A ground-state mean from energy bounds: the Ising model in a tilted field on an infinite comb

Each site has a spin ½ with Pauli matrices X, Y, Z, and a string is a product of these. H is the sum of h over all shifts of the site numbers by multiples of 2. Its ground-state energy is e₀ for each copy of h. Enclose ⟨O⟩ in any ground state that those shifts leave unchanged, for
  (a) h = −2Z₁Z₂ − Z₁Z₃ − 2X₁ − 5X₂ − 2Z₁ − Z₂
    O = X₁
  (b) h = −Z₁Z₂ − Z₁Z₃ − 2X₁ − 2X₂ − 2Z₁ − 2Z₂
    O = Z₁Z₂ + Z₁Z₃
  (c) h = −2Z₁Z₂ − Z₁Z₃ − 3X₁ − X₂ − Z₁ − 2Z₂
    O = Z₁Z₂ + Z₁Z₃

Bounds are rounded outwards (lower ones down, upper ones up). Percentages come from the rounded numbers as printed.

(a) For an upper bound, take the state (unnormalized, with Z = 1 on ↑), repeated every two sites:
  5|↑↑⟩ + 3|↑↓⟩ + |↓↑⟩ + |↓↓⟩ on sites 1 and 2, with ⟨X₁⟩ = ⟨Z₂⟩ = ⟨Z₁Z₂⟩ = 4/9, ⟨Z₁⟩ = ⟨X₂⟩ = 8/9
A term's mean is the product of its parts' means in the blocks. This gives ⟨h⟩ = −2·(4/9) − (8/9)·(8/9) − 2·(4/9) − 5·(8/9) − 2·(8/9) − 4/9 = −748/81 ≤ −9.2345.

From here on, consider only states that H's shifts leave unchanged, so that a string and its shifts have the same mean. If K = h + λO has ⟨K⟩ ≥ L in every such state, then in a ground state λ⟨O⟩ is at least L minus the trial energy.

For λ = 3/2, K = −2Z₁Z₂ − Z₁Z₃ − (1/2)X₁ − 5X₂ − 2Z₁ − Z₂. On any set of mutually anticommuting strings P, Σ⟨P⟩² ≤ 1, because the operator Σ⟨P⟩P has the mean Σ⟨P⟩² and squares to that same number. These inequalities can be added with weights. The weighted sets
  2 × {X₁, Z₁}
  2 × {X₂, Z₂}
  4 × {Z₁Z₂, X₂}
  1 × {Z₁Z₃, X₁}
add up to 4⟨Z₁Z₂⟩² + ⟨Z₁Z₃⟩² + 3⟨X₁⟩² + 6⟨X₂⟩² + 2⟨Z₁⟩² + 2⟨Z₂⟩² ≤ 9. By Cauchy–Schwarz, with each squared coupling divided by its coefficient in that sum,
  ⟨K⟩² ≤ 9·(4/4 + 1 + (1/4)/3 + 25/6 + 4/2 + 1/2) = 315/4,
so ⟨O⟩ ≥ (−√(315/4) + 9.2345)/(3/2) ≥ 0.240.

For λ = −2, K = −2Z₁Z₂ − Z₁Z₃ − 4X₁ − 5X₂ − 2Z₁ − Z₂. The weighted sets
  5 × {X₁, Z₁}
  3 × {X₂, Z₂}
  6 × {Z₁Z₂, X₂}
  3 × {Z₁Z₃, X₁}
add up to 6⟨Z₁Z₂⟩² + 3⟨Z₁Z₃⟩² + 8⟨X₁⟩² + 9⟨X₂⟩² + 5⟨Z₁⟩² + 3⟨Z₂⟩² ≤ 17. By Cauchy–Schwarz,
  ⟨K⟩² ≤ 17·(4/6 + 1/3 + 16/8 + 25/9 + 4/5 + 1/3) = 5287/45,
so ⟨O⟩ ≤ (√(5287/45) − 9.2345)/2 ≤ 0.803.

Hence 0.240 ≤ ⟨O⟩ ≤ 0.803, which is 28% of [−1, 1]. Numerically (uncertified, on a ring of 12 sites) ⟨O⟩ ≈ 0.408.

(b) For an upper bound, take these blocks side by side, repeated every two sites:
  5|↑⟩ + |↓⟩ on site 1, with ⟨X₁⟩ = 5/13, ⟨Z₁⟩ = 12/13
  3|↑⟩ + |↓⟩ on site 2, with ⟨X₂⟩ = 3/5, ⟨Z₂⟩ = 4/5
This gives ⟨h⟩ = −(12/13)·(4/5) − (12/13)·(12/13) − 2·(5/13) − 2·(3/5) − 2·(12/13) − 2·(4/5) = −1184/169 ≤ −7.0059.

For λ = 1, K = −2X₁ − 2X₂ − 2Z₁ − 2Z₂. The weighted sets
  1 × {X₁, Z₁}
  1 × {X₂, Z₂}
add up to ⟨X₁⟩² + ⟨X₂⟩² + ⟨Z₁⟩² + ⟨Z₂⟩² ≤ 2. By Cauchy–Schwarz,
  ⟨K⟩² ≤ 2·(4 + 4 + 4 + 4) = 32,
so ⟨O⟩ ≥ (−√32 + 7.0059) ≥ 1.349.

For λ = −3, K = −4Z₁Z₂ − 4Z₁Z₃ − 2X₁ − 2X₂ − 2Z₁ − 2Z₂. The weighted sets
  1 × {X₁, Z₁}
  1 × {X₂, Z₂}
  2 × {Z₁Z₂, X₂}
  2 × {Z₁Z₃, X₁}
add up to 2⟨Z₁Z₂⟩² + 2⟨Z₁Z₃⟩² + 3⟨X₁⟩² + 3⟨X₂⟩² + ⟨Z₁⟩² + ⟨Z₂⟩² ≤ 6. By Cauchy–Schwarz,
  ⟨K⟩² ≤ 6·(16/2 + 16/2 + 4/3 + 4/3 + 4 + 4) = 160,
so ⟨O⟩ ≤ (√160 − 7.0059)/3 ≤ 1.882.

Hence 1.349 ≤ ⟨O⟩ ≤ 1.882, which is 13% of [−2, 2]. Numerically ⟨O⟩ ≈ 1.603.

(c) For an upper bound, take these blocks side by side, repeated every two sites:
  3|↑⟩ + |↓⟩ on site 1, with ⟨X₁⟩ = 3/5, ⟨Z₁⟩ = 4/5
  7|↑⟩ + |↓⟩ on site 2, with ⟨X₂⟩ = 7/25, ⟨Z₂⟩ = 24/25
This gives ⟨h⟩ = −2·(4/5)·(24/25) − (4/5)·(4/5) − 3·(3/5) − 7/25 − 4/5 − 2·(24/25) = −6.976.

For λ = 1, K = −Z₁Z₂ − 3X₁ − X₂ − Z₁ − 2Z₂. The weighted sets
  4 × {X₁, Z₁}
  5 × {X₂, Z₂}
  4 × {Z₁Z₂, X₁}
add up to 4⟨Z₁Z₂⟩² + 8⟨X₁⟩² + 5⟨X₂⟩² + 4⟨Z₁⟩² + 5⟨Z₂⟩² ≤ 13. By Cauchy–Schwarz,
  ⟨K⟩² ≤ 13·(1/4 + 9/8 + 1/5 + 1/4 + 4/5) = 273/8,
so ⟨O⟩ ≥ (−√(273/8) + 6.976) ≥ 1.134.

For λ = −3, K = −5Z₁Z₂ − 4Z₁Z₃ − 3X₁ − X₂ − Z₁ − 2Z₂. The weighted sets
  1 × {X₁, Z₁}
  2 × {X₂, Z₂}
  4 × {Z₁Z₂, X₁}
  1 × {Z₁Z₂, X₂}
  4 × {Z₁Z₃, X₁}
add up to 5⟨Z₁Z₂⟩² + 4⟨Z₁Z₃⟩² + 9⟨X₁⟩² + 3⟨X₂⟩² + ⟨Z₁⟩² + 2⟨Z₂⟩² ≤ 12. By Cauchy–Schwarz,
  ⟨K⟩² ≤ 12·(25/5 + 16/4 + 9/9 + 1/3 + 1 + 4/2) = 160,
so ⟨O⟩ ≤ (√160 − 6.976)/3 ≤ 1.892.

Hence 1.134 ≤ ⟨O⟩ ≤ 1.892, which is 19% of [−2, 2]. Numerically ⟨O⟩ ≈ 1.505.